Order of two Bloch levels at K in a hexagonal lattice with space group P6₃/mmc

A particle in the infinite continuum has H = −∇² + V, with

V = −0.4 C₁ − 0.4 C₂
C₁ = cos x + cos y + cos(x − y)
C₂ = [sin 2x − sin 2y − sin(2x − 2y)] sin z

The coordinates are the phases bᵢ·r of the cell's reciprocal basis, so ∇² = ∂x² + ∂x∂y + ∂y² + 0.5∂z², with energies in units of ħ²b₁²/2m. Reciprocal vectors G = (h, j, l) have integer entries, and |G|² = h² + hj + j² + 0.5l².

At Bloch vectors ±k, with k = (1/3, 1/3, 0), sector A is odd under (x, y, z) → (x − y, −y, z + π), (x, y, −z + π) and (x, x − y, z). Sector B is even under (−x, −x + y, z + π) and (x, y, −z + π), and odd under (−x + y, y, z). Bound their lowest levels, E_A and E_B, and Δ = E_B − E_A.

Bounds are rounded outwards (lower ones down, upper ones up). Percentages, and bounds on Δ for this V, come from the printed numbers.

Term by term V ≥ −(0.4×3 + 0.4×3) = −2.4, and subdividing the cell proves V ≥ v = −1.38.

Sector A has symmetrized waves of kinetic energy 5/6, 11/6, 17/6, …, of which eight are needed.

function | kinetic energy t | mean square
f₁ = [sin(2x/3 − y/3) − sin(x/3 − 2y/3) − sin(x/3 + y/3)] cos z | 5/6 | 3/4
f₂ = [sin(4x/3 − 2y/3) − sin(2x/3 − 4y/3) − sin(2x/3 + 2y/3)] cos z | 11/6 | 3/4
f₃ = [sin(5x/3 − 4y/3) + sin(5x/3 − y/3) − sin(4x/3 − 5y/3) − sin(4x/3 + y/3) − sin(x/3 − 5y/3) − sin(x/3 + 4y/3)] cos z | 17/6 | 3/2
f₄ = [cos(5x/3 − 4y/3) − cos(5x/3 − y/3) − cos(4x/3 − 5y/3) + cos(4x/3 + y/3) + cos(x/3 − 5y/3) − cos(x/3 + 4y/3)] sin 2z | 13/3 | 3/2
f₅ = [sin(7x/3 − 5y/3) + sin(7x/3 − 2y/3) − sin(5x/3 − 7y/3) − sin(5x/3 + 2y/3) − sin(2x/3 − 7y/3) − sin(2x/3 + 5y/3)] cos z | 29/6 | 3/2
f₆ = [cos(7x/3 − 5y/3) − cos(7x/3 − 2y/3) − cos(5x/3 − 7y/3) + cos(5x/3 + 2y/3) + cos(2x/3 − 7y/3) − cos(2x/3 + 5y/3)] sin 2z | 19/3 | 3/2
f₇ = [cos(8x/3 − 7y/3) − cos(8x/3 − y/3) − cos(7x/3 − 8y/3) + cos(7x/3 + y/3) + cos(x/3 − 8y/3) − cos(x/3 + 7y/3)] sin 2z | 25/3 | 3/2
f₈ = [cos(10x/3 − 8y/3) − cos(10x/3 − 2y/3) − cos(8x/3 − 10y/3) + cos(8x/3 + 2y/3) + cos(2x/3 − 10y/3) − cos(2x/3 + 8y/3)] sin 2z | 34/3 | 3/2

C₁f₁ = f₁ − f₂ + (1/2) f₃
C₂f₁ = (1/4) f₄ − (1/4) f₆ + (1/4) f₇
Vf₁ = −0.4 f₁ + 0.4 f₂ − 0.2 f₃ − 0.1 f₄ + 0.1 f₆ − 0.1 f₇
C₁f₂ = −f₁ − (1/2) f₃ + (1/2) f₅
C₂f₂ = (1/4) f₈
Vf₂ = 0.4 f₁ + 0.2 f₃ − 0.2 f₅ − 0.1 f₈

So f₁ has energy θ = 5/6 − 0.4 = 13/30, and squared couplings (after normalization) w₂ = 0.4² = 0.16, w₃ = 0.2²×2 = 0.08, w₄ = 0.1²×2 = 0.02, w₆ = 0.1²×2 = 0.02 and w₇ = 0.1²×2 = 0.02. Orthogonal to f₁ and f₂, H ≥ t + v ≥ 17/6 − 1.38 = 109/75. So E = 0.213 is a lower bound if the Schur complement of H − E on f₁ and f₂ is nonnegative. Each other function lowers that by at most the product of its couplings over t + v − E, which leaves 3/4 × [[a, b], [b, c]], with
a = 661/3000 − 0.08/(3721/3000) − 0.02/(8221/3000) − 0.02/(14221/3000) − 0.02/(20221/3000) ≥ 0.1413
c = 4861/3000 − 0.08/(3721/3000) − 0.08/(9721/3000) − 0.02/(29221/3000) ≥ 1.529
|b| = |0.4 + 0.08/(3721/3000)| ≤ 0.4645
As a > 0 and ac ≥ b², E_A ≥ 0.213. From above, f₁ + u f₂ has energy (13/30 + 0.8 u + (11/6) u²)/(1 + u²), and u = −0.27 gives E_A ≤ 0.328.

Sector B starts at t = 1/3, 4/3, 7/3, …, of which eight are needed.

function | t | mean square
g₁ = sin(2x/3 − y/3) − sin(x/3 − 2y/3) − sin(x/3 + y/3) | 1/3 | 3/2
g₂ = sin(4x/3 − 2y/3) − sin(2x/3 − 4y/3) − sin(2x/3 + 2y/3) | 4/3 | 3/2
g₃ = sin(5x/3 − 4y/3) + sin(5x/3 − y/3) − sin(4x/3 − 5y/3) − sin(4x/3 + y/3) − sin(x/3 − 5y/3) − sin(x/3 + 4y/3) | 7/3 | 3
g₄ = [cos(5x/3 − 4y/3) − cos(5x/3 − y/3) − cos(4x/3 − 5y/3) + cos(4x/3 + y/3) + cos(x/3 − 5y/3) − cos(x/3 + 4y/3)] sin z | 17/6 | 3/2
g₅ = sin(7x/3 − 5y/3) + sin(7x/3 − 2y/3) − sin(5x/3 − 7y/3) − sin(5x/3 + 2y/3) − sin(2x/3 − 7y/3) − sin(2x/3 + 5y/3) | 13/3 | 3
g₆ = [cos(7x/3 − 5y/3) − cos(7x/3 − 2y/3) − cos(5x/3 − 7y/3) + cos(5x/3 + 2y/3) + cos(2x/3 − 7y/3) − cos(2x/3 + 5y/3)] sin z | 29/6 | 3/2
g₇ = [cos(8x/3 − 7y/3) − cos(8x/3 − y/3) − cos(7x/3 − 8y/3) + cos(7x/3 + y/3) + cos(x/3 − 8y/3) − cos(x/3 + 7y/3)] sin z | 41/6 | 3/2
g₈ = [cos(10x/3 − 8y/3) − cos(10x/3 − 2y/3) − cos(8x/3 − 10y/3) + cos(8x/3 + 2y/3) + cos(2x/3 − 10y/3) − cos(2x/3 + 8y/3)] sin z | 59/6 | 3/2

C₁g₁ = g₁ − g₂ + (1/2) g₃
C₂g₁ = (1/2) g₄ − (1/2) g₆ + (1/2) g₇
Vg₁ = −0.4 g₁ + 0.4 g₂ − 0.2 g₃ − 0.2 g₄ + 0.2 g₆ − 0.2 g₇
C₁g₂ = −g₁ − (1/2) g₃ + (1/2) g₅
C₂g₂ = (1/2) g₈
Vg₂ = 0.4 g₁ + 0.2 g₃ − 0.2 g₅ − 0.2 g₈

Here θ = 1/3 − 0.4 = −1/15, and w₂ = 0.4² = 0.16, w₃ = 0.2²×2 = 0.08, w₄ = 0.2² = 0.04, w₆ = 0.2² = 0.04 and w₇ = 0.2² = 0.04. Keeping g₁ and g₂, with E = −0.309 below 7/3 − 1.38:
a = 727/3000 − 0.08/(3787/3000) − 0.04/(5287/3000) − 0.04/(11287/3000) − 0.04/(17287/3000) ≥ 0.1386
c = 4927/3000 − 0.08/(3787/3000) − 0.08/(9787/3000) − 0.04/(26287/3000) ≥ 1.5498
|b| = |0.4 + 0.08/(3787/3000)| ≤ 0.4634
As a > 0 and ac ≥ b², E_B ≥ −0.309. From above, g₁ + u g₂ has energy (−1/15 + 0.8 u + (4/3) u²)/(1 + u²), and u = −0.27 gives E_B ≤ −0.172.

So far −0.637 ≤ Δ ≤ −0.385, which already puts B lower. Now let P project on a sector's n functions of least kinetic energy, listed above or not. Ritz's upper bound ignores the rest. Schur's lower bound keeps the couplings to them, but lowers V to −1.38 among them. Aronszajn's lowers W = V + 1.38 ≥ 0 to WP(PWP)⁻¹PW, and also bounds the second level, which Temple's inequality needs.

sector | n | Ritz (upper) | Schur | Aronszajn | Temple | (upper − best lower)/splitting | time
A | 1 | 0.44 | 0.00 | 0.09 | −0.33 | 68% | 4 ms
A | 3 | 0.276 | 0.260 | 0.260 | 0.235 | 3.1% | 4 ms
A | 8 | 0.2697 | 0.2629 | 0.2632 | 0.2456 | 1.3% | 4 ms
A | 19 | 0.26447 | 0.26419 | 0.26420 | 0.26274 | 0.053% | 5 ms
A | 42 | 0.2642269 | 0.2642248 | 0.2642248 | 0.2642032 | 0.00041% | 7 ms
B | 1 | −0.06 | −0.51 | −0.42 | −1.03 | 70% | 4 ms
B | 4 | −0.224 | −0.260 | −0.258 | −0.299 | 6.6% | 3 ms
B | 9 | −0.2414 | −0.2501 | −0.2497 | −0.2731 | 1.6% | 3 ms
B | 21 | −0.24787 | −0.24855 | −0.24853 | −0.25178 | 0.13% | 3 ms
B | 47 | −0.2484606 | −0.2484646 | −0.2484646 | −0.2485065 | 0.00078% | 7 ms

Hence −0.5126915 ≤ Δ ≤ −0.5126854, and B is lower. Among all the levels at this k (uncertified), E_A is band 3 and E_B is band 1.

First-order perturbation theory gives Δ = −0.5. Second order gives 13/30 − 0.16/1 − 0.08/2 − 0.02/3.5 − 0.02/5.5 − 0.02/7.5 ≈ 0.2213 for A, which is provably too low, by about 8.4% of |Δ|. For B it gives −1/15 − 0.16/1 − 0.08/2 − 0.04/2.5 − 0.04/4.5 − 0.04/6.5 ≈ −0.2977, which is provably too low, by about 9.6% of |Δ|.

With λV in place of V, the two unrounded second-order sums predict Δ ≈ −0.5 − 0.01903 λ².

λ | predicted | certified Δ
−1 | −0.519 | [−0.518, −0.517]
0.25 | −0.501 | [−0.502, −0.501]
0.5 | −0.505 | [−0.504, −0.503]
1 | −0.519 | [−0.513, −0.512]
2 | −0.576 | [−0.534, −0.533]
4 | −0.804 | [−0.573, −0.572]